A one-dimensional cluster A₃B with contact forces

The real line holds three bosons A of mass 2 and one particle B of mass 5. H = Σpᵢ²/2mᵢ + Σgᵢⱼδ(xᵢ − xⱼ) over six pairs (ħ = 1), where g(AA) = −2 and g(AB) = −3. Is A₃B stable, and where is the bottom E of its spectrum?

Decimal bounds, including those on the margin of stability, are rounded outwards (lower ones down, upper ones up). Percentages come from the printed bounds.

A pair of reduced mass μ has the cusp exp(−κ|x|), with κ = −μg: κ(AA) = 2 × 1 = 2 and κ(AB) = 3 × 10/7 = 30/7. So A₂ is bound at −½ × 2 × 2 = −2 and AB is bound at −½ × 30/7 × 3 = −45/7.

Hall–Post: the internal kinetic energy is the sum of the pairs' relative ones with weights (mᵢ + mⱼ)/11, and each weight divides that pair's energy. That gives E ≥ −3 × 2/(4/11) − 3 × (45/7)/(7/11) = −4587/98 ≥ −46.8062.

Barta: E is at least the least Hψ/ψ of any positive ψ. The product ψ of the six cusps cancels every δ, and decays in each gap at the rate a = Σκ of the pairs spanning it. With vᵢ = −∂ᵢ ln ψ/mᵢ, the two orderings up to reflection have
ordering | a | v | Hψ/ψ = −Σ½mv² | probability
AAAB | 58/7, 88/7, 90/7 | −29/7, −15/7, −1/7, 18/7 | −841/49 − 225/49 − 1/49 − 810/49 = −1877/49 | 29/74
AABA | 58/7, 88/7, 58/7 | −29/7, −15/7, 6/7, 29/7 | −841/49 − 225/49 − 90/49 − 841/49 = −1997/49 | 45/74
The least value, in AABA, proves E ≥ −1997/49 ≥ −40.7552. The probabilities go as 1/Πa, and averaging gives E ≤ −10307/259 ≤ −39.7953.

The v need not be a gradient. Squaring ∂ᵢ + mᵢvᵢ proves E ≥ −max Σ½mv² whenever the separation speeds of two neighbours, before and after their exchange, add up to at least −2g: 4 for AA and 6 for AB. The optimum rounds to this, with v reversed and negated in mirror images.
ordering | v | Σ½mv²
AAAB | −4.2, −2.2, −0.2, 2.63 | 39.81225
AABA | −4.12, −2.12, 0.88, 4.05 | 39.8073
In AABA, for instance, AA has 2 × 2 = 4, AB has 3 + 3 = 6 with ABAA and BA has 3.17 + 2.83 = 6 with AAAB. Hence E ≥ −39.81225.

For an upper bound, let the rate in a gap depend freely on the two groups that it separates: a = 8.2 for A–A₂B, 13 for B–A₃ and 12.6 for A₂–AB.
ordering | probability | v | Σ½mv² | contacts Σga
AAAB | 0.3868 | −4.1, −2.2, −0.2, 2.6 | 38.59 | −16.4 − 25.2 − 39 = −80.6
AABA | 0.6132 | −4.1, −2.2, 0.88, 4.1 | 40.40 | −16.4 − 37.8 − 24.6 = −78.8
The unrounded entries give E ≤ −39.7987, and sums of 3, 8 and 24 such functions, with identical particles told apart and then symmetrized, give −39.8031, −39.8039 and −39.8043 (0.41 s).

Against E ≤ −39.8043, relative gaps are 18% for Hall–Post, 2.4% for Barta and 0.012% for the unrounded v, whose bound is −39.8092 (5 ms). Uncertified, the optimum's multipliers (and the trial state) give probability 0.619 (0.615) to AABA and 0.381 (0.385) to AAAB, while ⟨δ⟩ is 4.39 (4.38) for AA and 5.92 (5.93) for AB.

The same bound on the fragments gives thresholds of at least −19.0320 for A + A₂B, −59/7 for A₂ + AB and −8 for B + A₃. So A₃B is stable, by at least 20.7723, or about 52% of |E|.